Grand potential of free fermions on the hyperhoneycomb lattice with two types of bond at T = 1/4

The infinite hyperhoneycomb lattice has sites A, B, C and D in each cell (r₁,r₂,r₃). With a bare letter meaning cell 0, the bonds of type 1 are the translates of A–B, A–B(0,−1,0), C–D and C–D(−1,0,0); those of type 2 are the translates of A–D(0,0,−1) and B–C. Spinless fermions hop with the one-particle matrix h, whose elements are −2 on type 1 and −1 on type 2, at zero chemical potential. With Boltzmann's constant 1, bound W = −T ln 2 − Ω, where Ω is the grand potential per site.

Bounds are rounded outwards (lower ones down, upper ones up), and the gaps between them come from the printed numbers.

Over h's eigenvalues ε, Ω = ⟨ε⟩/2 − T⟨ln 2cosh(ε/2T)⟩. So W is the mean of g(x) = (1/4) ln cosh(2√x) over the spectrum of x = h². As a sum of T ln(1 + x/ν²) over Matsubara frequencies ν, g has derivatives of alternating sign. The largest absolute row sum of h is 5, so x ≤ 25.

Summing the squares in a row of hᵏ gives the diagonal of h²ᵏ.
h²: 2×2² + 1² = 9; h⁴: 9² + 2×4² + 4×2² = 129; h⁶: 2×28² + 17² + 2×8² + 8×4² + 2×2² = 2121; h⁸: 129² + 2×76² + 4×44² + 2×16² + 12×8² + 10×4² = 37377.

For k = 0, 1, …, the moments mₖ = ⟨xᵏ⟩ begin 1, 9, 129, 2121, 37377, 688649, 13112961, 256440137. The means of (25 − x)xᵏ begin 16, 96, 1104, 15648, 245776, 4103264.

A Gauss, Radau or Lobatto rule replaces the spectrum by a few weighted nodes with the same moments up to order K, fixing none, one or both ends of x's range as nodes. The others are the roots of a polynomial that is orthogonal under the weight which vanishes at those ends. The rule integrates a Hermite interpolant of g, whose remainder has one sign, so rules with a node at 0 give lower bounds and the others upper bounds.
K = 1: Lobatto gives (16/25) g(0) + (9/25) g(25), so W ≥ 0.837.
   Gauss gives g(9), so W ≤ 1.327.
K = 2: Radau gives (16/43) g(0) + (27/43) g(43/3), so W ≥ 1.079.
   Radau gives (16/19) g(6) + (3/19) g(25) ≈ 0.8855 + 0.3674, so W ≤ 1.253.
K = 3: Lobatto gives (176/575) g(0) + (128/207) g(23/2) + (17/225) g(25) ≈ 0 + 0.941 + 0.176, so W ≥ 1.117.
   Gauss, from the roots of x² − 20x + 51, gives (4/7) g(3) + (3/7) g(17) ≈ 0.3960 + 0.8093, so W ≤ 1.206.
K = 4: Radau, from the roots of 17x² − 436x + 2243, gives (512/2243) g(0) + 0.46448 g(7.123) + 0.30725 g(18.52) ≈ 0 + 0.539 + 0.608, so W ≥ 1.147.
   Radau, from the roots of 11x² − 188x + 369, gives 0.494372 g((94 − √4777)/11) + 0.46789 g((94 + √4777)/11) + (2/53) g(25) ≈ 0.28642 + 0.81980 + 0.08780, so W ≤ 1.195.
K = 5: Lobatto, from the roots of 369x² − 8228x + 34475, gives 0.1962 g(0) + 0.4143 g(5.593) + 0.3683 g(16.71) + 0.02122 g(25) ≈ 0 + 0.418 + 0.689 + 0.049, so W ≥ 1.156.
   Gauss, from the roots of 12x³ − 385x² + 3128x − 3939, gives 0.40086 g(1.5356) + 0.38631 g(10.854) + 0.21283 g(19.694) ≈ 0.1796 + 0.5694 + 0.4354, so W ≤ 1.185.
K = 6: Radau, from the roots of 3939x³ − 152484x² + 1696353x − 4737664, gives 0.1660 g(0) + 0.3581 g(4.218) + 0.34040 g(13.743) + 0.1355 g(20.75) ≈ 0 + 0.3057 + 0.5720 + 0.2851, so W ≥ 1.162.
   Radau, from the roots of 3963x³ − 110253x² + 744301x − 734163, gives 0.3487 g(1.186) + 0.3456 g(8.721) + 0.2922 g(17.91) + 0.01354 g(25) ≈ 0.131 + 0.450 + 0.568 + 0.032, so W ≤ 1.181.

Gaps are relative to the last row's midpoint, W ≈ 1.17, and some odd K are skipped.
K | W ≥ | W ≤ | gap/W
6 | 1.162 | 1.181 | 1.6%
7 | 1.166 | 1.178 | 1.0%
8 | 1.1685 | 1.1757 | 0.62%
10 | 1.1707 | 1.1739 | 0.27%
12 | 1.1716 | 1.1731 | 0.13%
14 | 1.17212 | 1.17277 | 0.056%
These rules and 14 exact moments took 0.3 s. The high-temperature series begins 9/2 − 43 + 11312/15 − 564808/35 ≈ −15422, with growing terms. At K = 8, knowing only x ≤ 50 gives W ≤ 1.1767, and having no ceiling W ≤ 1.1772, which multiply the gap by 1.1 and 1.2.

The derivatives of ½√x tanh(√x/2T) and of √x alternate too. At K = 14, the first gives the energy −1.3324 ≤ ⟨H − μN⟩ ≤ −1.3293 per site, hence for the entropy s = (⟨H − μN⟩ − Ω)/T, 0.052 ≤ s ≤ 0.068. The second gives −1.3419 ≤ Ω ≤ −1.3327 at T = 0.